Heisenberg network of five spins with a mode that reaches one spin

With Pauli matrices X, Y, Z, and no cut-off on the quanta, whose energy is the unit,
H = h + a†a + gV(a + a†), g = 2,
h = X₁ + X₂ + X₃ + X₄ + X₅ + 0.25(X₁X₂ + Y₁Y₂ + Z₁Z₂ + X₁X₄ + Y₁Y₄ + Z₁Z₄ + X₂X₃ + Y₂Y₃ + Z₂Z₃ + X₂X₅ + Y₂Y₅ + Z₂Z₅ + X₃X₄ + Y₃Y₄ + Z₃Z₄ + X₃X₅ + Y₃Y₅ + Z₃Z₅ + X₄X₅ + Y₄Y₅ + Z₄Z₅),
V = Z₃.
Enclose the lowest energy E.

Bounds, which may include a small safety margin, are rounded outwards (lower ones down, upper ones up). Gaps come from the printed numbers.

h has the lowest level −3.750. With |A|² = A†A, dropping |a + gV|² leaves h − 4V² ≥ −7.750, where
V² = 1.
The bound ignores the commutators
C = [h, V] = −2iY₃ − 0.5i(X₂Y₃ − Y₂X₃ − X₃Y₄ + Y₃X₄ − X₃Y₅ + Y₃X₅),
D = [V, C] = −4X₃ − X₂X₃ − Y₂Y₃ − X₃X₄ − Y₃Y₄ − X₃X₅ − Y₃Y₅,
C†C = 5.5 + 2(X₂ + X₄ + X₅) − 0.5(Z₂Z₃ − X₂X₄ − Y₂Y₄ − X₂X₅ − Y₂Y₅ + Z₃Z₄ + Z₃Z₅ − X₄X₅ − Y₄Y₅).

Eigenstates have ⟨[H, Va]⟩ = ⟨(C − V)a − gV²⟩ = 0. Adding cg times this and its adjoint turns the square into |a + g(1 − c)V − gcC|², and leaves h − g²[(1 + c²)V² − c(1 − c)D + c²C†C]. Its lowest level, a lower bound on E for any c, is at least −7.550 at c = 0.02, −7.465 at 0.03, −7.331 at 0.05, −7.542 at 0.1 and −8.112 at 0.15 (near the best of eleven values tried, 20 ms in all). For c = 0.05 the operator is
h − 4.01V² + 0.19D − 0.01C†C = −4.065 + X₁ + 0.98(X₂ + X₄ + X₅) + 0.24X₃ + 0.25(X₁X₂ + Y₁Y₂ + Z₁Z₂ + X₁X₄ + Y₁Y₄ + Z₁Z₄ + Z₂Z₅ + Z₄Z₅) + 0.06(X₂X₃ + Y₂Y₃ + X₃X₄ + Y₃Y₄ + X₃X₅ + Y₃Y₅) + 0.255(Z₂Z₃ + Z₃Z₄ + Z₃Z₅) − 0.005(X₂X₄ + Y₂Y₄) + 0.245(X₂X₅ + Y₂Y₅ + X₄X₅ + Y₄Y₅).

The adiabatic bound works with the coordinate q = (a + a†)/2 instead. The zero-point energy of an oscillator of frequency κ gives a†a ≥ (1 − κ²)q² − (1 − κ)/2, and what is left can be minimized at each q. The lowest level of h + 4qV is concave in q, so it lies above its chords, and its slope is at most 4 in size. At q = 0, ±0.4, …, ±2.4 it is at least −3.751, −4.928, −6.477, −8.056, −9.645, −11.238, −12.833. With κ = 0.05 the worst piece is −3.273 − 3.9825q + 0.9975q² − 0.475, at q ≈ 1.996, so E ≥ −7.724. A finer and wider grid gives −7.723 at κ = 0.05, and a coherent state at q = 2 gives E ≤ −7.237.

Ritz gives −4.960 with 1 quantum, −5.731 with 2, −6.624 with 4, −7.179 with 8 and −7.239065 with 16. From below, E ≥ x if every 32×32 pivot Fₙ = h + n − x − (n + 1)g²VFₙ₊₁⁻¹V is positive, where a completed square shows Fₙ ≥ n/2 for large n. With that and Ritz at 37 quanta, E is in [−7.2390756, −7.2390755] (0.1 s). Relative to the shift from h's level (≈ 3.49) the gaps are 15% (square), 2.6% (commutator) and 14% (adiabatic).

uncertified means | h | D | C†C
lowest level at c = 0 | −3.75 | 2.73 | 2.63
at c = 0.05 | −3.65 | 1.86 | 2.49
Ritz state, with ⟨a†a⟩ ≈ 4.0 | −3.27 | 0.27 | 2.30

As g varies, with the lower bounds on the left:
g | square | commutator (c) | adiabatic (κ) | E | coherent state
0.5 | −4.000 | −3.929 (0.2) | −4.011 (0.6) | [−3.878, −3.877] | −3.751
1 | −4.750 | −4.498 (0.2) | −4.747 (0.25) | [−4.384, −4.383] | −4.310
1.5 | −6.000 | −5.602 (0.1) | −5.981 (0.1) | [−5.519, −5.518] | −5.508
2 | −7.750 | −7.331 (0.05) | −7.723 (0.05) | [−7.240, −7.239] | −7.237
3 | −12.750 | −12.247 (0.03) | −12.718 (0.05) | [−12.221, −12.220] | −12.220
4 | −19.750 | −19.325 (0.02) | −19.714 (0) | [−19.214, −19.213] | −19.213